Anticommutation bounds for the Ising–Dzyaloshinskii–Moriya model on a sawtooth ring of 4 triangles

With Pauli matrices X, Y, Z on 8 sites, H is the sum of
3ZᵢZⱼ + XᵢYⱼ − YᵢXⱼ on i–j = 1–2, 1–3, 1–7, 1–8, 2–3, 3–4, 3–5, 4–5, 5–6, 5–7, 6–7, 7–8
Bound its lowest eigenvalue E₀.

Bounds, including those on the stars' eigenvalues, are rounded outwards (lower ones down, upper ones up). Percentages come from the printed bounds.

The 36 terms alone give E₀ ≥ −12×3 − 24×1 = −60. If strings P anticommute in pairs, (Σ cP)² = Σ c². Split H into such groups, and add up their minima:
  3Z₁Z₂ − Y₁X₃ + X₁Y₈ ≥ −√11
  X₁Y₂ + 3Z₁Z₇ − Y₁X₈ ≥ −√11
  −Y₁X₂ + X₁Y₃ + 3Z₁Z₈ ≥ −√11
  3Z₁Z₃ + X₂Y₃ + X₃Y₄ ≥ −√11
  X₁Y₇ + 3Z₆Z₇ + X₇Y₈ ≥ −√11
  −Y₁X₇ + X₆Y₇ + 3Z₇Z₈ ≥ −√11
  3Z₂Z₃ − Y₃X₄ + X₃Y₅ ≥ −√11
  −Y₂X₃ + 3Z₃Z₄ − Y₃X₅ ≥ −√11
  3Z₃Z₅ + X₄Y₅ + X₅Y₆ ≥ −√11
  3Z₄Z₅ − Y₅X₆ + X₅Y₇ ≥ −√11
  −Y₄X₅ + 3Z₅Z₆ − Y₅X₇ ≥ −√11
  3Z₅Z₇ − Y₆X₇ − Y₇X₈ ≥ −√11
So E₀ ≥ −12×√11 ≥ −39.800.

Or split H into stars, each with half of each of one site's bonds. Their lowest eigenvalues are at least −6.425 for {1,3,5,7} and −3.562 for {2,4,6,8}, so E₀ ≥ −39.948.

From above, take a stabilizer state with Z₁Z₈ = X₁Y₈ = Z₂Z₃ = X₂Y₃ = Z₄Z₅ = X₄Y₅ = Z₆Z₇ = X₆Y₇ = −1. Then Y₁X₈ = Z₁Z₈·X₁Y₈ = +1, Y₂X₃ = Z₂Z₃·X₂Y₃ = +1, Y₄X₅ = Z₄Z₅·X₄Y₅ = +1 and Y₆X₇ = Z₆Z₇·X₆Y₇ = +1. The other 24 terms average 0, as each anticommutes with one of these (Z₁Z₂ with X₁Y₈, X₁Y₂ with Z₁Z₈, Y₁X₂ with Z₁Z₈, Z₁Z₃ with X₁Y₈, X₁Y₃ with Z₁Z₈, Y₁X₃ with Z₁Z₈, Z₁Z₇ with X₁Y₈, X₁Y₇ with Z₁Z₈, …). So E₀ ≤ −4×3 − 8×1 = −20.

Diagonalization certifies −23.08836 ≤ E₀ ≤ −23.08835. Relative to that upper bound, the groups are 72% off, the stars 73% and the stabilizer state 13%. A moment bound minimizes ⟨H⟩ requiring only ⟨O†O⟩ ≥ 0, for O in the span of 1 and:
  the 24 single Paulis (140 moments after symmetry): E₀ ≥ −38.439, 66% off
  the 36 terms, knowing only which anticommute (Lovász): E₀ ≥ −39.316, 70% off
  the terms, with their true products (441 moments): E₀ ≥ −25.363, 9.9% off
  + all strings on a site or bond (1657 moments, 2 s): E₀ ≥ −24.126, 4.5% off
  + products of touching terms (4672 moments, 27 s): E₀ ≥ −23.08837, <0.001% off

Uncertified means of each type of term:
term | Lovász | last relaxation | a ground state
ZZ | −0.916 | −0.318 | −0.318
XY | −0.264 | −0.486 | −0.486
YX | 0.264 | 0.486 | 0.486